21 electrons in a three-dimensional parabolic dot

N = 21 electrons have H = Σ½(pᵢ² + rᵢ²) + ΣV(rᵢⱼ) on ℝ³, in oscillator units, with V = 4/r for each of 210 pair distances r. This is Hooke's atom with ω = 1/16 in atomic units. E is the ground-state energy.

Bounds are rounded outwards (lower ones down, upper ones up), and the constants in the tangent and Onsager bounds in the safe direction. Gaps come from the printed numbers.

Filling shells gives 2 × 1.5 + 6 × 2.5 + 12 × 3.5 + 1 × 4.5 = 64.5 for V = 0, of which 63 is internal. Keeping fractions x of the internal kinetic energy and y of the trap leaves 63√(xy).

Tangent: convexity in r² gives 1/r ≥ 3/(2 × 4.55) − r²/(2 × 4.55³). Over 210 pairs that uses 21 × 4/4.55³ ≤ 0.891755 of the trap, so E ≥ 1.5 + 63√0.108245 + 1260/4.55, at least 299.15.

Pairs: give them 0.8 of the kinetic energy and 0.98 of the trap, as 1.6p²/21 + 0.98r²/42 + 4/r each. Its levels are certified to be at least 1.4346 if even and 1.4426 if odd, and the Young diagram [2¹⁰,1] allows the most even pairs, (210 − 90)/2 = 60. So E ≥ 1.5 + 63√(0.2 × 0.02) + 60 × 1.4346 + 150 × 1.4426 ≥ 307.95. Giving them everything, as Hall and Post do, yields 308.24, which is better.

Onsager: centre a countercharge 21 on the centre of mass, ρ = 0, filling a ball of radius 4.5. Its potential is at least 31.5(1 − ρ²/60.75)/4.5, and its self-energy is 264.6/4.5. Spreading each electron in a ball of radius 4.5/∛21 costs at most 0.9∛21/4.5. As field energy is positive, ΣV + 0.92182 × ½Σρᵢ² ≥ 4 × (88.200 − 11.588) up to rounding, so E ≥ 1.5 + 63√0.07818 + 306.448, at least 325.56.

From above, average the C(20, 1) determinants of least quanta at internal frequency Ω. By relative quanta q, with 1/r in units of √(Ω/2π):
q | pairs | ⟨1/r⟩ | product
0 | 777/32 | 2 | 48.563
1 | 3087/32 | 4/3 | 128.625
2 | 459/16 | 7/6 | 33.469
3 | 825/16 | 1 | 51.563
4 | 225/32 | 11/12 | 6.445
5 | 63/32 | 5/6 | 1.641
The sum is 270.306, so the energy is 1.5 + 31.5(Ω + 1/Ω) + 431.346√Ω, and Ω = 0.26 gives E ≤ 350.79.

Relative to the shift 350.79 − 64.5, the gaps are 18% for the tangent, 15% for pairs and 8.8% for Onsager, so 325.56 ≤ E ≤ 350.79.

For other N:
N | free | tangent point | tangent bound | radius | Onsager | Ω | upper
10 | 25 | 3.6 | 85.37 | 3.6 | 88.83 | 0.35 | 99.22
20 | 60 | 4.45 | 275.43 | 4.45 | 298.93 | 0.27 | 322.57
22 | 69 | 4.6 | 323.70 | 4.55 | 352.98 | 0.26 | 379.85
42 | 161 | 5.65 | 957.59 | 5.6 | 1074.86 | 0.21 | 1131.55